Gap between bands −2 and −1 in the continuum model of graphene twisted by 1.1°, with a sublattice mass

Write wave vectors in the basis of two unit moiré reciprocal vectors, the second 60° anticlockwise of the first, so that G has integer entries and K = (1/3, 1/3). In one valley and in meV, layer 1 has 330 σ·p + 15 σz with p = k + G + K, and layer 2 has 330 σ·p + 10 σz with p = k + G − K. Tunnelling from 2 to 1 is T = Σ (80 + 100 σ·n) exp(iq·r), over q = (−1/3, −1/3), (2/3, −1/3), (−1/3, 2/3), where n is q's direction turned anticlockwise by 90°. Number the bands in order as …, −1, 1, …, continuing from the bare cones. Bound Δ = min E₋₁(k) − max E₋₂(k).

Bounds, including those on ‖W‖ and |k| below, are rounded outwards (lower ones down, upper ones up). Percentages and bounds on Δ come from the printed numbers.

T is 80 times one sum of three phases on its diagonal, and 100 times two others off it, and the three sums' squared sizes add up to 9. So W, which is all of H but the kinetic term, has ‖W‖ ≤ 3√(80² + 100²) + 15 ≤ 400.

H has no lowest level, so a truncated matrix A gives no bound by itself. In the window |E| < 130, and for |k| ≤ 0.578, an omitted wave keeps a margin d = 330(|G ± K| − 0.578) − 400 − 130. If every d is positive, the omitted block of H − E has an inverse between ±1/d, even while W is being switched on. So by the Schur complement, with N states kept, bands −2 and −1 lie between levels N/2 − 1 and N/2 of A − R and the same levels of A + R, where R = Σ W|p⟩⟨p|W/d over the omitted states. A bound counts only if it falls inside the window. Where a coarse search puts the edges:

states | least d | E₋₂ at Γ, in A | certified | E₋₁ at Γ, in A | certified
24 | 330(√(7/3) − 0.578) − 530 ≈ −217 | −41.26 | no bound | −16.83 | no bound
48 | 330(√(13/3) − 0.578) − 530 ≈ −34 | −39.78 | no bound | −15.75 | no bound
108 | 330(√(25/3) − 0.578) − 530 ≈ 232 | −39.704 | [−39.724, −39.683] | −15.752 | [−15.774, −15.730]
168 | 330(√(37/3) − 0.578) − 530 ≈ 438 | −39.704 | [−39.705, −39.703] | −15.752 | [−15.753, −15.752]

In A, E₋₂ is too low with 24 or 48 states, and E₋₁ is too low with 24 states. Threefold rotations leave 1/3 of the zone, a polygon with corners Γ = (0, 0), M′ = (1/2, −1/2), M = (0, 1/2), K′ = (2/3, −1/3) and K = (1/3, 1/3).

k | bare cones | E₋₂ | E₋₁
Γ | −191, −191 | [−39.8, −39.7] | [−15.8, −15.7]
M′ | −95, −95 | [−107.0, −106.9] | [−5.8, −5.7]
K | −191, 0 | [−105.2, −105.1] | [−4.2, −4.1]
K′ | −191, 0 | [−105.0, −104.9] | [−4.8, −4.7]

A is affine in k. On a triangle, the top Ritz value of A + R in the centre's states up to band −2 is convex, and so greatest at a corner. Six triangles give E₋₂ ≤ −8.4:

corners | top Ritz value there
Γ, M, (1/6, 1/6) | −13.4, −102.4, −70.2
Γ, (1/3, −1/6), K | −8.4, −46.3, −89.3
Γ, M′, (1/3, −1/6) | −13.4, −102.4, −70.1
(1/6, 1/6), M, K | −73.1, −101.9, −98.0
(1/3, −1/6), M′, K′ | −73.0, −101.8, −97.9
(1/3, −1/6), K′, K | −62.4, −89.3, −73.7

For E₋₁, add to A − R a large multiple of the projector on the centre's states up to band −2. By its rank, the least eigenvalue is still at most the level that bounds E₋₁. That is concave, and so least at a corner. Six triangles give E₋₁ ≥ −34.2:

corners | least eigenvalue there
Γ, M, (1/6, 1/6) | −32.8, −16.4, −8.2
Γ, (1/3, −1/6), K | −30.2, −26.0, −26.7
Γ, M′, (1/3, −1/6) | −32.8, −16.5, −8.6
(1/6, 1/6), M, K | −9.8, −11.6, −10.3
(1/3, −1/6), M′, K′ | −10.2, −11.7, −10.9
(1/3, −1/6), K′, K | −15.2, −19.4, −34.2

Conversely, E₋₂ ≥ −38.5672 at about (0.055, 0), found by the bisection below, and E₋₁ ≤ −15.7520 at Γ, so Δ ≤ 22.8152. The slack is the distance to that, as a share of its size. Now bisect the worst cell repeatedly, each half keeping its parent's bound if that is better.

triangles | max E₋₂ ≤ | min E₋₁ ≥ | Δ ≥ | slack | time
6 + 6 | −8.4 | −34.2 | −25.8 | 213% | 0.5 s
24 + 24 | −37.4 | −20.1 | 17.3 | 24% | 2.7 s
100 + 100 | −38.5585 | −15.7526 | 22.8059 | 0.041% | 10 s

So 22.8059 ≤ Δ ≤ 22.8152 meV. Discarding the cells whose bounds rule them out puts the maximum within 0.056 of (0.055, 0) and the minimum within 0.0046 of Γ, up to symmetry.